The ground-state spin of Fe₁₇ as a ring of 17 with second-neighbour bonds

All 17 sites are Fe³⁺ (s = 5/2). H = Σ J Sᵢ·Sⱼ over 34 bonds (model values, cm⁻¹):
J = 20 on the path 1–2–…–17, 1–3, 1–16, 1–17, 2–4, 2–17, 3–5, 4–6, 5–7, 6–8, 7–9, 8–10, 9–11, 10–12, 11–13, 12–14, 13–15, 14–16, 15–17
Without diagonalizing, which total spin from 1/2 to 85/2 has the least energy E(S)? M is the total Sᶻ.

Bounds are rounded outwards (lower ones down, upper ones up). Differences and the percentage come from the printed bounds.

Lieb–Mattis fails on the loop 1–2–3–1, with its 3 antiferromagnetic bonds. A best collinear state turns 2, 3, 6, 7, 10, 11, 14, 15 down and frustrates 10 bonds, for an energy −4250 + 2×1250 = −1750 and |M| = 5/2. Others tie with it at |M| = 15/2. A matrix-product state certifies E(1/2) ≤ −2717.7. Any sector with a lower bound above that is out.

Split H − 115M into solvable pieces and their symmetry images, whose minima add up to a lower bound. S(A) sums the spins on the sites A, and a ⊗ b → c gives the sizes of two spins and of their sum. M′ is a piece's own M:
  10 S₁·S₃ − 20M′ is least at 5/2 ⊗ 5/2 → 1: 10×(−7.75) − 20×1 = −97.5 [17 images]
  5 S(1,2,3)² − 25M′ is least at spin 3/2: 5×3.75 − 25×(3/2) = −18.75 [17 images]
Bonds in several pieces get their full J: 2×10 = 20 on 1–2, 1–3 (and bonds equivalent by symmetry). The pieces' fields total 3×25 + 2×20 = 115 on every site. Subtract the squares' s(s+1) terms, 2231.25. The sum is −17×97.5 − 17×18.75 − 2231.25 = −4207.5, so at M = S, E(S) ≥ −4207.5 + 115S. That reaches −2717.7 at S ≈ 12.95, and excludes S ≥ 27/2.

A moment bound minimizes ⟨H⟩ requiring only ⟨O†O⟩ ≥ 0 for spin polynomials O of a given degree (at degree 3, scalars and vectors on connected sites), and that S² acts as S(S+1) in the moments used. Optimality adds two facts about a sector's lowest state: ⟨[H, Sᵢ·Sⱼ×Sₖ]⟩ = 0, and ⟨[O, [H, O]]⟩ ≥ 0 for O = Σ c Sᵢ·Sⱼ. Certified bounds on E(S) (costs are for S = 1/2), with a dash where one wasn't run:
S | multiplets | degree 1 (8 moments, <0.1 s) ≥ | degree 2 (332, 0.9 s) ≥ | + optimality (332, 1 s) ≥ | + degree 3 (1478, 8 s) ≥ | trial ≤
1/2 | 1.8×10¹⁰ | −3340.8 | −2768.0 | −2758.7 | −2731.4 | −2717.7
3/2 | 3.5×10¹⁰ | −3329.8 | −2757.0 | −2747.7 | −2721.0 | −2703.7
5/2 | 5.1×10¹⁰ | −3311.4 | −2738.2 | −2729.0 | −2702.7 | –
7/2 | 6.3×10¹⁰ | −3285.7 | −2711.8 | – | – | –
9/2 | 7.3×10¹⁰ | −3252.6 | −2677.7 | – | – | –
11/2 | 7.8×10¹⁰ | −3212.2 | −2635.9 | – | – | –
13/2 | 8.1×10¹⁰ | −3164.4 | −2586.4 | – | – | –
15/2 | 8.0×10¹⁰ | −3109.3 | −2529.2 | – | – | –
17/2 | 7.6×10¹⁰ | −3046.8 | −2464.3 | – | – | –
19/2 | 7.1×10¹⁰ | −2977.0 | −2391.7 | – | – | –
21/2 | 6.3×10¹⁰ | −2899.8 | −2311.5 | – | – | –
23/2 | 5.5×10¹⁰ | −2815.3 | −2223.5 | – | – | –
25/2 | 4.7×10¹⁰ | −2723.4 | −2127.9 | – | – | –
The spins not listed are already excluded.

Degree 1 removes none; degree 2 removes S = 7/2 to 25/2; optimality removes none; degree 3 removes S = 5/2. E(1/2) is enclosed to 13.7 cm⁻¹ (0.50% of 2717.7). The bounds don't decide between S = 1/2 and 3/2. The trial energy for S = 3/2 is 14 cm⁻¹ above that for 1/2, and E(3/2) is enclosed to 17.3. The collinear 5/2 and 15/2 are ruled out.

Uncertified, symmetrized ⟨Sᵢ·Sⱼ⟩ at S = 1/2 in the last relaxation (trial state in brackets), for one bond of each symmetry class: −1.98 (−1.99) on 1–2, −6.05 (−6.01) on 1–3.